Classical Heisenberg spins on the diamond lattice, with J₁, J₂ and J₄

The infinite diamond lattice has sites (0,0,0), (1,1,1), repeated with periods (2,2,0), (2,0,2) and (0,2,2), with metric R² = x² + y² + z². Each site has a classical unit vector S in three dimensions, and H = Σ J Sᵢ·Sⱼ, counting each pair once, with couplings labelled by symmetry class.

class | R² | example | pairs per site
1 | 3 | (0,0,0) to (1,1,1) | 2
2 | 8 | (0,0,0) to (2,2,0) | 6
4 | 16 | (0,0,0) to (4,0,0) | 3

Bound the ground-state energy per site, E₀, for (J₁, J₂, J₄) = (−1, −1, 1), (4, 1, −1), (20, 2, 1) and (12, 5, 3).

Decimal bounds are rounded outwards (lower ones down, upper ones up). The field that saturates the spins is rounded up, and gaps come from the printed bounds.

The Luttinger–Tisza method relaxes |S| = 1 on every site to ⟨|S|²⟩ = 1 on average. The energy is then a quadratic form in Fourier modes, so E₀ ≥ min λ(k), where λ is the lowest eigenvalue of Λ = ½ Σ J e^(ik·r), summed over the separations r from one sublattice to another. Here k·r = ux + vy + wz, and the sublattices are those of (0,0,0) and (1,1,1). The nonzero upper entries are
Λ₁₁ = Λ₂₂ = 2J₂(cos 2u cos 2v + cos 2u cos 2w + cos 2v cos 2w) + J₄(cos 4u + cos 4v + cos 4w)
Λ₁₂ = 2J₁(cos u cos v cos w − i sin u sin v sin w)

Symmetric points of the zone, with some exact eigenvalues, are:
k₁ = (0°, 0°, 0°): 6J₂ + 3J₄ − 2J₁, 2J₁ + 6J₂ + 3J₄
k₂ = (90°, 0°, 0°): 3J₄ − 2J₂ (×2)
k₃ = (90°, 45°, 0°): J₄ − 2J₂ (×2)
k₄ = (45°, 45°, 45°): −J₁ − 3J₄, J₁ − 3J₄

For (−1, −1, 1), in terms of each class's mean C = ⟨Sᵢ·Sⱼ⟩, the energy per site is E = −2C₁ − 6C₂ + 3C₄ ≥ −11. A squared sum of the spins a, b, c, … of a cluster is never negative, and averaging it over the cluster's symmetry images constrains these means. Brackets give the classes of its pairs. Elaborate squares can do better than simple ones, but are listed only where they match the best bound from λ.
On the square a (2,−2,0), b (0,0,0), c (4,0,0), d (2,2,0) [ab, ac, bd, cd in class 2; ad, bc in 4], ⟨|b + c − a − d|²⟩ = 4 − 8C₂ + 4C₄, so L₁ = 1 − 2C₂ + C₄ ≥ 0. So E + 5 = 3L₁ + 2(1 − C₁) ≥ 0.
In floating point, λ = −5, 5, 3, −4 at the symmetric points. The least found is −5, at k₁.
Collinear spins at azimuth k·r + φ on the site at r (one φ for each sublattice), with k = (0°, 0°, 0°), φ = (0°, 0°), all at polar angle 90° (as whenever none is given), have C = (1, 1, 1) and E = −5. So E₀ = −5. Relative to the size of the upper bound, the gaps were 120% (bonds) and 0 (squares).

For (4, 1, −1), E = 8C₁ + 6C₂ − 3C₄ ≥ −17.
On the centred tetrahedron a (0,0,0), b (2,2,0), c (1,1,1), d (2,0,2), e (0,2,2) [ac, bc, cd, ce in 1; ab, ad, ae, bd, be, de in 2], ⟨|a + b + 2c + d + e|²⟩ = 8 + 16C₁ + 12C₂, so L₂ = 2 + 4C₁ + 3C₂ ≥ 0. So E + 7 = 2L₂ + 3(1 − C₄) ≥ 0.
Here λ = −5, −5, −3, −1 at the symmetric points. The least found is −6.0361, at k = (74.4°, 0°, 0°). A grid of N steps along each reciprocal period misses at most B(2π/N)²/8, where B sums bounds on Λ's second derivatives in those phases. With B = 45/2, the grids N = 8, 64, 8192 (refined only where needed, in interval arithmetic) have the least λ = −5.8899, −6.0308, −6.0361, and so prove E₀ ≥ −7.7, −6.058, −6.0362, in 0.4 s.
Coplanar spins with k = (74.4°, 0°, 0°), φ = (0°, 180°) have C = (−0.26892, −0.23691, 0.82110) and E ≤ −6.0361. So −6.0362 ≤ E₀ ≤ −6.0361. The gaps were 182% (bonds), 16% (squares) and 0.0017% (Luttinger–Tisza, all from the grid and rounding). The lower bound used only ⟨|S|²⟩ = 1, so it holds for every mode. The uniform mode has eigenvalue 11, so at magnetization M, E ≥ −6.0362 + 17.0362M², and a field h ≥ 34.08, which adds −hM, saturates the spins.

For (20, 2, 1), E = 40C₁ + 12C₂ + 3C₄ ≥ −55.
On (0,0,0), (2,2,0), (1,1,1) [ac, bc in 1; ab in 2], ⟨|a + b + 2c|²⟩ = 6 + 8C₁ + 2C₂, so L₃ = 3 + 4C₁ + C₂ ≥ 0.
On the tetrahedron a (0,0,0), b (2,2,0), c (1,1,1), d (2,0,2) [ac, bc, cd in 1; ab, ad, bd in 2], L₄ = ⟨|a + b + 2c + d|²⟩ = 7 + 12C₁ + 6C₂ ≥ 0. So E + 83/3 = 3L₁ + 2L₃ + (8/3)L₄ ≥ 0.
Here λ = −25, −1, −3, −23 at the symmetric points. The least found is −77/3, at k = (19.8°, 19.8°, 19.8°). With B = 99/2, the grids N = 8, 64, 8192 have the least λ = −25.6228, −25.6665, −77/3, and so prove E₀ ≥ −29.5, −25.727, −25.6667, in 1 s.
Coplanar spins with k = (19.8°, 19.8°, 19.8°), φ = (0°, −177.3°) have C = (−0.833827, 0.593691, 0.187381) and E ≤ −25.6666. So −25.6667 ≤ E₀ ≤ −25.6666. The gaps were 114% (bonds), 7.8% (squares) and 0.00039% (Luttinger–Tisza, all from the grid and rounding).

For (12, 5, 3), E = 24C₁ + 30C₂ + 9C₄ ≥ −63.
On the sites of L₁, ⟨|a + b + c + d|²⟩ = 4 + 8C₂ + 4C₄, so L₅ = 1 + 2C₂ + C₄ ≥ 0. So E + 21 = 6L₂ + 6L₅ + 3(1 + C₄) ≥ 0.
Here λ = 15, −1, −7, −21 at the symmetric points. The least found is −21, at k₄.
Collinear spins with k = (45°, 45°, 45°), φ = (0°, −135°) have C = (−1/2, 0, −1) and E = −21. So E₀ = −21. The gaps were 200% (bonds) and 0 (squares).